Using the spin of an open shell in a 2-RDM bound: 6 electrons in 6 orbitals of NiF₂ with its Ni–F2 and Ni–F3 bonds stretched to 3.25 Å

NiF₂, linear at the metal, with its Ni–F2 and Ni–F3 bonds stretched from 1.74 to 3.25 Å. It lies along z. We keep 6 electrons in 6 localized ROHF/def2-SVP orbitals of the triplet, and freeze the other 40. Filled in the mean field: 1 = py(F2), 2 = pz(F2) − pz(F3). Half filled: 3 = pz(F2) + pz(F3), 4 = dδ(Ni). Empty: 5 = outer pz(F2) − pz(F3), 6 = outer py(F2). Outer orbitals lie beyond the valence shells.

H = Σ h_pq E_pq + ½ Σ (pq|rs)(E_pq E_rs − δ_qr E_ps), where E_pq = a_p†a_q + b_p†b_q, and a and b annihilate up and down electrons. Our bounds are for this finite model, defined by these rounded integrals, with h_pq = h_qp, (pq|rs) = (qp|rs) = (rs|pq) and all others zero. All energies are in millihartree.
h11 = −2848, h22 = −2107, h33 = −2149, h44 = −1460, h55 = −776, h66 = −1041, h16 = 543, h23 = −680, h25 = 399, h35 = 293
(11|11) = 894, (11|22) = 426, (11|33) = 441, (11|44) = 160, (11|55) = 496, (11|66) = 740, (22|22) = 451, (22|33) = 466, (22|44) = 170, (22|55) = 386, (22|66) = 367, (33|33) = 482, (33|44) = 165, (33|55) = 397, (33|66) = 378, (44|44) = 991, (44|55) = 185, (44|66) = 161, (55|55) = 401, (55|66) = 440, (66|66) = 658
(12|12) = 21, (13|13) = 22, (15|15) = 14, (16|16) = 181, (23|23) = 381, (25|25) = 82, (26|26) = 9, (35|35) = 90, (36|36) = 10, (45|45) = 1, (56|56) = 20
(11|16) = −244, (11|23) = 351, (11|25) = −124, (11|35) = −138, (22|16) = −100, (22|25) = −103, (22|35) = −27, (33|16) = −107, (33|25) = −112, (33|35) = −29, (44|16) = −1, (44|25) = −4, (44|35) = 3, (55|16) = −117, (55|23) = 134, (55|25) = −90, (55|35) = −62, (66|16) = −178, (66|23) = 290, (66|25) = −94, (66|35) = −106
(12|13) = 21, (12|15) = −8, (12|26) = −6, (12|36) = −6, (12|56) = 18, (13|15) = −9, (13|26) = −6, (13|36) = −7, (13|56) = 18, (15|26) = 11, (15|36) = 11, (15|56) = −5, (16|23) = −103, (16|25) = 81, (16|35) = 86, (23|25) = −25, (23|35) = −119, (25|35) = 39, (26|36) = 9, (26|56) = −3, (36|56) = −4

How cheaply can we narrow the window on the energy E of the lowest triplet, and how much comes from its spin alone? The variational 2-RDM (two-electron reduced density matrix) lower bound, or bootstrap, is a semidefinite program. Its unknowns are the one- and two-body moments (expectation values), and it minimizes ⟨H⟩ under conditions that the true state meets. The moments that it finds, the minimizer, need not be those of any state. They can be taken real, and averaged over spin rotations and the changes of orbitals' signs that leave H unchanged. For an open shell, averaging over rotations makes the program smaller but the bound weaker. We start with the sum rules ⟨N⟩ = 6, ⟨E_pq N⟩ = 6⟨E_pq⟩ and ⟨S²⟩ = 2, and with ⟨O†O⟩ ≥ 0 for every O that removes two electrons (the P condition), adds two (Q) or moves one (G). Our plan from the start is to take the state with Sz = S in place of the average over rotations. In the first step we compare that with some cheap conditions, and then we set a target for the gap. At each later step we try further conditions, going on to larger ones, up to a limit, if none gains much. We shortlist them by their results, and from that list keep the cheapest that meets the target, or else the cheapest that gains at least half as much as the best.

For orbital 1, say, α1 = a1†a1, β1 = b1†b1, α1′ = 1 − α1, n1 = E11, m1 = 2 − n1, S1 is its spin, and s1 and d1 project on single and double occupation. A configuration lists the number of electrons in each orbital. The upper bound comes from a trial state, here the lowest triplet eigenvector, at −8321.656. Its main configurations, with their weights rounded down, are 221100 85.2%, 212100 12.9%, 112101 0.47%, 211110 0.46%, 111111 0.25%, 021102 0.24%. Numbers are computed in floating point unless they are called proved. Proved bounds are rounded outwards. Unproved energies and gains can be off by 1 in their last digit, as we round them so that they add up. Working uses the printed numbers, an expectation value given without working uses the unrounded moments, and a 0 may be a small number rounded.

Step 1. P, Q and G give −8332.025, which leaves a gap of 10.369. We show a few of the moments, rounded, in units of 10⁻⁴. We mostly pick ones that differ a lot from the trial state's, or that a test below depends on.
moment | meaning | trial state | minimizer
d5 | orbital 5 doubly occupied | 14 | 60
m1 | holes in py(F2) | 152 | 568
S1·S4 | spin correlation of py(F2) and dδ(Ni) | 0 | 136
S3·S5 | spin correlation of orbital 3 and orbital 5 | −37 | −66
S4·S6 | spin correlation of dδ(Ni) and outer py(F2) | 0 | 47
E32 | an electron from orbital 2 to orbital 3 | 3350 | 1663
E61² | a pair from py(F2) to outer py(F2) | −1080 | −1476
Against the trial state, the minimizer changes the terms of H that move no electrons by +14.10. Among the others, it saves most on moving an electron from orbital 2 to orbital 3 (−10.28), then a pair from py(F2) to outer py(F2) (−7.18), then an electron from orbital 2 to orbital 5 (−5.68).

In this step we search separately for inequalities that involve the total spin, and reserve up to two numbered tests for them, even if other kinds of test promise more. To find the other numbered tests, we scan thousands of simple inequalities at the minimizer, and pick a few that it breaks, favouring short ones with a large estimated gain.

(1) While dδ(Ni) holds one electron, the other orbitals have spin ½ or 3/2, to make 1 in all. Then S4·S = ½(S² + S4² − (S − S4)²) is 1 or −½. So S4·S ≤ s4.
⟨S4·S⟩ = ⟨¾ s4 + S1·S4 + S2·S4 + S3·S4 + S4·S5 + S4·S6⟩ = ¾(9958) + 136 + 337 + 2025 + 14 + 47 = 10027.5
⟨s4 − S4·S⟩ = 9958 − 10027.5 = −69.5, which is impossible. The trial state gives 0.

(2) Let T = S1 + S6, the spin of py(F2) and outer py(F2), and R = S − T. They must couple to spin 1, so T·S = ½(S² + T² − R²) is 0 if T² = 0, and otherwise has these ranges: T² = ¾, −½ to 1; T² = 2, −1 to 2. So 4 T² − 3 T·S ≥ 0.
⟨T²⟩ = ⟨¾ s1 + ¾ s6 + 2 S1·S6⟩ = ¾(452) + ¾(79) + 2(−49) ≈ 300
⟨T·R⟩ = ⟨S1·S2 + S1·S3 + S1·S4 + S1·S5 + S2·S6 + S3·S6 + S4·S6 + S5·S6⟩ = 9 + 15 + 136 + 9 + 18 + 11 + 47 + (−16) = 229
With T·S = T² + T·R, ⟨4 T² − 3 T·S⟩ = ⟨T² − 3 T·R⟩ = 300 − 3(229) = −387, which is impossible. The trial state gives 10.7.

(3) X = α3 + α5 − β5 takes integer values, so X(X − 1) ≥ 0.
⟨½X(X − 1)⟩ = ⟨β5 + α3α5 − α3β5 − α5β5⟩ = 65 + 2 − 46 − 60 = −39, which is impossible. The trial state gives 18.6.

Erdahl's T1 condition is ⟨O†O + OO†⟩ ≥ 0 for any sum O of products of three annihilators. The three-body terms cancel. T2 is like T1, but for products of a creator followed by two annihilators. T2′ extends T2 by letting each of its two squares add its own single annihilators, on any of the same orbitals, to O. Braces limit O to some orbitals. Three sets in braces give the orbitals for each of O's three factors. We can ask that a few orbitals have a positive reduced density matrix, with only the electron numbers and spins that the other orbitals can complete. Its higher moments are new unknowns, shared with any other condition on those orbitals.
A condition's cost is its number of Lagrange multipliers: one for an equation or inequality, and r(r + 1)/2 for each spin block with r rows, which makes 2034 for P, Q and G. Its least eigenvalue is that of its matrix at the current minimizer, in the moments' units, with a row for each distinct product of operators. Its gain is the rise in the bound when we add it and solve again. A density matrix has a row for each allowed state. Higher moments are chosen to make the least eigenvalue as large as possible, even where kept conditions share them.
Instead of averaging over rotations, we can take the member |ψ⟩ of the multiplet with Sz = S. Its up and down moments are then separate unknowns, the sum rules say that N↑ − 4, N↓ − 2 and S₊ = Σ a_p†b_p annihilate it, and each block has one change in Sz instead of one spin.
To search for good orbitals for a type of condition, we estimate the gains of many choices, solve with up to three of the most promising, and list the best. Other candidates may just take the orbitals of a numbered test. In all we solve with 15 conditions, and list 9.
condition | cost | least eigenvalue | gain
(2) alone | 1 | – | 0.239
(1) alone | 1 | – | 0.058
T1 on {4}{4}{2,3} | 3 | −80 | 2.836
(1) for every choice of orbitals | 6 | – | 0.058
density matrix of {3,5} | 15 | −9.6 | 0.843
T2 on {3,5} | 39 | −39 | 0.843
density matrix of {2,3,5} | 103 | −3.8 | 5.157
T2′ on {2,3,5} | 606 | −58 | 2.557
P, Q and G for Sz = S | 5772 | – | 9.540
Taking Sz = S gains most in this table, but we put a low cap on the others' cost. Adding all of T1 instead would gain 8.491 at a cost of 2695. As planned, we take Sz = S from now on, and the gap falls to 0.829. We set a target of 0.2.

Step 2. The unit is now 10⁻⁵.
moment | meaning | trial state | minimizer
m2 | holes in orbital 2 | 14449 | 13088
m1n6 | holes in py(F2) times electrons in outer py(F2) | 2106 | 2236
α2 − β2 | spin density of orbital 2 | 13965 | 12562
α3 − β3 | spin density of orbital 3 | 85763 | 86591
E61² | a pair from py(F2) to outer py(F2) | −10800 | −11310

The negative eigenvalues of the whole T1 matrix, over spin orbitals, add up to −709 in those units, with most weight on products of the orbitals 125 (11%), 235 (10%), 236 (9%) and 126 (9%). Those of T2 add up to −2628, led by 6†15 (6%), 5†16 (5%), 6†16 (5%) and 6†25 (4%).

(4) X = α1′ + β1′ + β5 − α6 − β6 takes integer values, so X(X − 1) ≥ 0.
⟨½X(X − 1)⟩ = ⟨α6 + β6 + α1′β1′ + α1′β5 + β1′β5 − α1′α6 − β1′α6 − α1′β6 − β1′β6 − β5α6 − β5β6 + α6β6⟩ = 803 + 767 + 331 + 99 + 82 − 775 − 356 − 338 − 767 − 132 − 79 + 334 = −31, which is impossible. The trial state gives 18.8.

(5) This tests the amplitude for moving two electrons from orbitals 2 and 5 to py(F2) and outer py(F2) with the T1 operators u = a1b1b6, v = b1b2a5 and w = b1a6b6, writing (u,v) for ⟨u†v + vu†⟩.
(u,u) = ⟨α1β1β6 + α1′β1′β6′⟩ = ⟨β6 + α1′β1′ − α1′β6 − β1′β6⟩ = 767 + 331 − 338 − 767 = −7, which is already impossible
(v,v) = ⟨β1β2α5 + β1′β2′α5′⟩ = ⟨α5 + β1′β2′ − β1′α5 − β2′α5⟩ = 718 + 384 − 172 − 531 = 399
(w,w) = ⟨β1α6β6 + β1′α6′β6′⟩ = ⟨β1′ − β1′α6 − β1′β6 + α6β6⟩ = 1320 − 356 − 767 + 334 = 531
(u,v) = ⟨a1†b6†b2a5⟩ = −48
(u,w) = ⟨a6†a1β1′ − a6†a1β6⟩ = −239 − (−195) = −44
(v,w) = ⟨−a6†b6†b2a5⟩ = −6
For O = 11u + v + w, (O,O) = 121(−7) + 399 + 531 + 22(−48) + 22(−44) + 2(−6) = −1953, which is impossible. The trial state gives 414. Mixing in 1953/2367 ≈ 83% of the trial state would repair it, so alone it can close at most that much of the gap.

Spin-resolved P, Q and G count only the part of O|ψ⟩ whose spin equals its Sz = M ≥ 0. With O′ = [S₊, O] and O″ = [S₊, O′], its squared norm is ⟨O†O⟩ − ⟨O′†O′⟩/(2M + 2) + ⟨O″†O″⟩/(2(2M + 2)(2M + 3)).
We solve with 15 conditions, and list 12.
condition | cost | least eigenvalue | gain
(5) alone | 1 | – | 0.030
(4) for every choice of orbitals | 60 | – | 0.028
T1 on {2,3,5} | 92 | −33 | 0.065
T2 on {1,4} | 116 | −0.49 | 0.000
T2 on {2,3,5}†{1}{1,6} | 168 | −30 | 0.117
T1 on {1}{1,6}{2,3,5} | 168 | −25 | 0.107
T1 on {1}{5,6}{1,2,6} | 168 | −18 | 0.081
density matrix of {1,5,6} | 205 | – | 0.185
density matrices of {1,2,6}, {1,5,6} and {2,3,5} | 615 | – | 0.282
spin-resolved Q | 906 | −6.0 | 0.002
spin-resolved P | 906 | −9.1 | 0.009
spin-resolved G | 3960 | −15 | 0.125
We keep the density matrix of {1,5,6}, and the gap falls to 0.644.

Step 3. The unit is now 10⁻⁴.
moment | meaning | trial state | minimizer
m2 | holes in orbital 2 | 1445 | 1307
s3 | orbital 3 singly occupied | 8639 | 8757
α2 − β2 | spin density of orbital 2 | 1396 | 1256
α3 − β3 | spin density of orbital 3 | 8576 | 8691
E61² | a pair from py(F2) to outer py(F2) | −1080 | −1124

The negative eigenvalues of T1 add up to −57, led by 125 (13%), 236 (9%), 136 (8%) and 135 (8%). Those of T2 add up to −218, led by 6†15 (6%), 6†16 (5%), 6†25 (4%) and 1†26 (4%).

(6) This tests the amplitude for moving a pair from orbital 2 to orbital 3 with the T1 operators u = a2b2b5, v = a3b3b5, w = a1b1b5 and x = a2b2b3.
(u,u) = ⟨α2β2β5 + α2′β2′β5′⟩ = ⟨β5 + α2′β2′ − α2′β5 − β2′β5⟩ = 2
(v,v) = ⟨α3β3β5 + α3′β3′β5′⟩ = ⟨1 − α3 − β3 − β5 + α3β3 + α3β5 + β3β5⟩ = 9
(w,w) = ⟨α1β1β5 + α1′β1′β5′⟩ = ⟨β5 + α1′β1′ − α1′β5 − β1′β5⟩ = 58
(x,x) = ⟨α2β2β3 + α2′β2′β3′⟩ = ⟨β3 + α2′β2′ − α2′β3 − β2′β3⟩ = 36
(u,v) = ⟨a3†b3†b2a2⟩ = −5
(u,w) = ⟨a2†b2†b1a1⟩ = 4
(u,x) = ⟨b5†b3 − b5†b3α2′ − b5†b3β2′⟩ = 1
(v,w) = ⟨a3†b3†b1a1⟩ = 1
(v,x) = ⟨−a3†b5†b2a2⟩ = −6
(w,x) = 0
For O = 12u + 7v − w + x, (O,O) = 144(2) + 49(9) + 58 + 36 + 168(−5) − 24(4) + 24(1) − 14(1) + 14(−6) − 2(0) = −187, which is impossible. The trial state gives 53. So alone it can close at most 187/240 ≈ 78% of the gap.

We solve with 17 conditions, and list 12.
condition | cost | least eigenvalue | gain
(6) alone | 1 | – | 0.018
density matrix of {4,5} | 26 | – | 0.001
T2 on {1,4} | 116 | −0.03 | 0.000
T2′ on {5,6}†{6}{1,2,6} | 526 | −0.37 | 0.003
density matrices of {1,2,6}, {1,5,6} and {2,3,5} | 615 | – | 0.097
density matrices of {1,4,5}, {1,4,6} and {2,3,5} | 615 | – | 0.065
T1 on {2,3,5,6} | 620 | −3.5 | 0.062
T2 on {2,3,5,6}†{1}{1,5,6} | 884 | −1.4 | 0.041
spin-resolved P | 906 | −0.74 | 0.012
spin-resolved Q | 906 | −2.2 | 0.010
T1 on {1,6}{1,2,5}{1,2,3,5} | 1350 | −4.1 | 0.355
spin-resolved G | 3960 | −1.3 | 0.071
The last addition has raised the gain of spin-resolved Q from 0.002 to 0.010. We keep T1 on {1,6}{1,2,5}{1,2,3,5}, and the gap falls to 0.289.

Step 4. The unit is now 10⁻⁵.
moment | meaning | trial state | minimizer
s3 | orbital 3 singly occupied | 86391 | 87020
m1n6 | holes in py(F2) times electrons in outer py(F2) | 2106 | 2157
α2 − β2 | spin density of orbital 2 | 13965 | 13323
α3 − β3 | spin density of orbital 3 | 85763 | 86379
E61E32 | electrons from py(F2) to outer py(F2) and from orbital 2 to orbital 3 | 9132 | 9321
Against the trial state, the minimizer changes the terms of H that move no electrons by +0.540. Among the others, it saves most on moving two electrons from py(F2) and orbital 2 to orbital 3 and outer py(F2) (−0.375), then a pair from py(F2) to outer py(F2) (−0.315), then an electron from orbital 2 to orbital 5 (−0.173).

The negative eigenvalues of T1 add up to −36, led by 235 (16%), 166 (10%), 225 (7%) and 136 (7%). Those of T2 add up to −211, led by 6†16 (9%), 5†25 (5%), 1†16 (5%) and 5†16 (5%).

(7) This tests the amplitude for moving a pair from orbital 5 to outer py(F2) with the T1 operators u = a1a6b6, v = a1b3a5, w = a1a5b5 and x = a2b5a6.
(u,u) = ⟨α1α6β6 + α1′α6′β6′⟩ = ⟨α1′ − α1′α6 − α1′β6 + α6β6⟩ = 5.5
(v,v) = ⟨α1β3α5 + α1′β3′α5′⟩ = ⟨α1′ − α1′β3 − α1′α5 + β3α5⟩ = 713.5
(w,w) = ⟨α1α5β5 + α1′α5′β5′⟩ = ⟨α1′ − α1′α5 − α1′β5 + α5β5⟩ = 728.3
(x,x) = ⟨α2β5α6 + α2′β5′α6′⟩ = ⟨α2′ − α2′β5 − α2′α6 + β5α6⟩ = 202.1
(u,v) = ⟨−a6†b6†b3a5⟩ = 47
(u,w) = ⟨a6†b6†b5a5⟩ = 48
(u,x) = ⟨−a1†b6†b5a2⟩ = 25
(v,w) = ⟨b5†b3α1′ − b5†b3α5⟩ = −27
(v,x) = 0
(w,x) = ⟨−a2†a6†a5a1⟩ = 230.7
For O = 18u − v − w − x, (O,O) = 324(5.5) + 713.5 + 728.3 + 202.1 − 36(47) − 36(48) − 36(25) + 2(−27) + 2(0) + 2(230.7) ≈ −487, which is impossible. The trial state gives 134. So alone it can close at most 487/621 ≈ 78% of the gap.

We solve with 23 conditions, and list 12. From a long list like this one we also drop some at random, but never the best of all.
condition | cost | least eigenvalue | gain
(7) alone | 1 | – | 0.006
T1 on {1,2}{5,6}{3,5,6} | 548 | −2.0 | 0.009
density matrices of {1,2,6}, {1,5,6} and {2,3,5} | 615 | – | 0.007
spin-resolved Q | 906 | −0.87 | 0.001
spin-resolved P | 906 | −0.07 | 0.001
T2 on {2,3,5} | 1422 | −1.6 | 0.001
T1 on {1,2,3,5,6} | 2660 | −6.1 | 0.036
T2 on {1,2,3,5,6}†{1}{1,2,5,6} | 2790 | −1.8 | 0.002
spin-resolved G | 3960 | −1.5 | 0.007
all of T1 | 8610 | −6.1 | 0.037
T2 on {2,3,5,6}†{1,2,3,5,6}{1,2,3,5,6} | 21380 | −7.7 | 0.049
T2 on {1,2,3,5,6}†{1,2,5,6}{1,3,5,6} | 29940 | −15 | 0.218
The last addition has cut the gain of the density matrices of {1,2,6}, {1,5,6} and {2,3,5} from 0.097 to 0.007. We keep T2 on {1,2,3,5,6}†{1,2,5,6}{1,3,5,6}, and the gap falls to 0.071.

That meets the target. All three spin-resolved conditions, in place of our additions, would leave 0.697. Leaving out each addition in turn would lose 0.000, 0.002 and 0.218. So T1 on {1,6}{1,2,5}{1,2,3,5}, the costliest that the target can spare, could now be dropped, which would save 1350 and leave a gap of 0.073. For comparison, P, Q and G for Sz = S would leave 0.254 with all of T1 at a cost of 8610, or 0.033 with all of T2′ at a cost of 109632.

For the conditions that we kept, the Lagrange multipliers write H as a constant plus terms with nonnegative expectation values (a sum-of-squares certificate, too long to print). Rounding them and the trial state, checking in exact arithmetic and rounding the result outwards proves −8321.727 ≤ E ≤ −8321.655.
Evaluating the certificate in the trial state shows where the remaining gap is, rounded so as to add up: 0.001 in P, 0.001 in Q, 0.029 in G, 0.002 in T1 on {1,6}{1,2,5}{1,2,3,5} and 0.038 in T2 on {1,2,3,5,6}†{1,2,5,6}{1,3,5,6}. The other condition has under 0.001.